Free energy of the five-colouring problem on the square lattice with two types of bond

The infinite square lattice has a site at each integer (x,y). Sites that differ by (1,0) share a bond of type 1, and those that differ by (0,1) share a bond of type 2. Each site has one of the colours a, b, c, d, e, and δᵢⱼ is 1 for equal colours and 0 otherwise. The Boltzmann weight has a factor (1 − δᵢⱼ) for each bond of type 1 and (4/3)^δᵢⱼ for each bond of type 2. Bound κ = lim Z^(1/N), where Z sums these weights on a rectangle of N sites with free boundaries. The free energy per site is −kT ln κ.

Bounds are rounded outwards (lower ones down, upper ones up), and the gaps between them come from the printed numbers.

Let λₙ and μₙ be the growth factors of Z per row on an open strip and on a cylinder, with rows of n sites along y. Building Z column by column instead uses a matrix S that is symmetric, because the weights are mirror symmetric. It is also positive semidefinite, by Schur's product theorem, since the matrix of weights along a bond of a row is. Rayleigh's principle for S, with half of a strip as trial vector, gives κ^(n−m) ≥ λₙ/λₘ for any m < n, and tr Sⁿ gives κⁿ ≤ μₙ (Calkin–Wilf).

Each growth factor is the top eigenvalue of a transfer matrix T. Rows equivalent under spatial symmetry or any permutation of the states form one class. Entry (i, j) sums the weights of all rows of class j that can follow one of class i. Rows that are forbidden, or that nothing can follow, are left out.

Strip of 1, on a alone: λ₁ = 4.
Strip of 2, on aa, ab: 3T = [16 36; 12 39], so λ₂ = (55 + √2257)/6 ≈ 17.085.
Cylinder of 2, joined both ways round, on aa, ab: 9T = [64 108; 48 117], so μ₂ = (181 + √23545)/18 ≈ 18.580.
Strip of 3, on aaa, aab, aba, abc: 9T = [64 288 108 216; 48 264 81 270; 48 216 117 270; 32 240 90 288] maps (49, 48, 47, 47) to (32188, 31521, 30909, 30854), so 30854/47 ≤ 9λ₃ ≤ 30909/47. Numerically, λ₃ ≈ 72.971.
Cylinder of 3, on aaa, aab, abc: 27T = [256 1296 648; 192 1116 810; 128 1080 864] maps (48, 46, 45) to (101064, 97002, 94704), so 94704/45 ≤ 27μ₃ ≤ 97002/46. Numerically, μ₃ ≈ 78.032.
Cylinder of 4, on aaaa, aaab, aabb, aabc, abab, abac, abcd: 81T = [1024 6912 3456 10368 972 3888 1944; 768 5760 2592 10368 729 3888 3402; 768 5184 2736 11016 486 3402 3888; 512 4608 2448 11016 567 3726 4050; 768 5184 1728 9072 1053 4860 3888; 512 4608 2016 9936 810 4536 4050; 256 4032 2304 10800 648 4050 4293] maps (2, 2, 2, 2, 2, 2, 2) to (57128, 55014, 54960, 53854, 53106, 52936, 52766), so 52766/2 ≤ 81μ₄ ≤ 57128/2. Numerically, μ₄ ≈ 332.84.

Each eigenvalue lies between a Rayleigh quotient and the largest ratio (Tv)ᵢ/vᵢ of a positive vector (Collatz–Wielandt), and what follows uses those enclosures unrounded, or the exact values. The table takes the best m, and gives the least gap so far in ln κ over the estimated entropy, Δ ≈ 1.38 per site.
n | m | κ ≥ | κ ≤ | gap/Δ | time
2 | 1 | 4.2711 | 4.3105 | 0.67% | <0.01 s
3 | 2 | 4.2711 | 4.2733 | 0.037% | <0.01 s
4 | 3 | 4.27116 | 4.27130 | 0.0024% | 0.02 s
5 | 4 | 4.2711637 | 4.2711731 | 0.00016% | 0.1 s
6 | 5 | 4.2711637364 | 4.2711644535 | 1.2×10⁻⁵% | 0.6 s
7 | 6 | 4.271163736 | 4.271163795 | 9.9×10⁻⁷% | 3 s
8 | 7 | 4.2711637364 | 4.2711637413 | 8.3×10⁻⁸% | 20 s

Strips and cylinders with rows along x give 4.271 ≤ κ ≤ 4.289 up to n = 4.

Altogether 1.4518863279 ≤ ln κ ≤ 1.4518863291. With all weights raised to the powers 1 ∓ 0.0001, μ₈ gives κ ≤ 4.2711320478 and κ ≤ 4.2711954359. As ln κ is convex in that power, chords to κ ≥ 4.2711637364 bound its slope, the mean log weight per site: 0.074192 ≤ ⟨ln w⟩ ≤ 0.074218. So the entropy has 1.377668 ≤ ln κ − ⟨ln w⟩ ≤ 1.377695.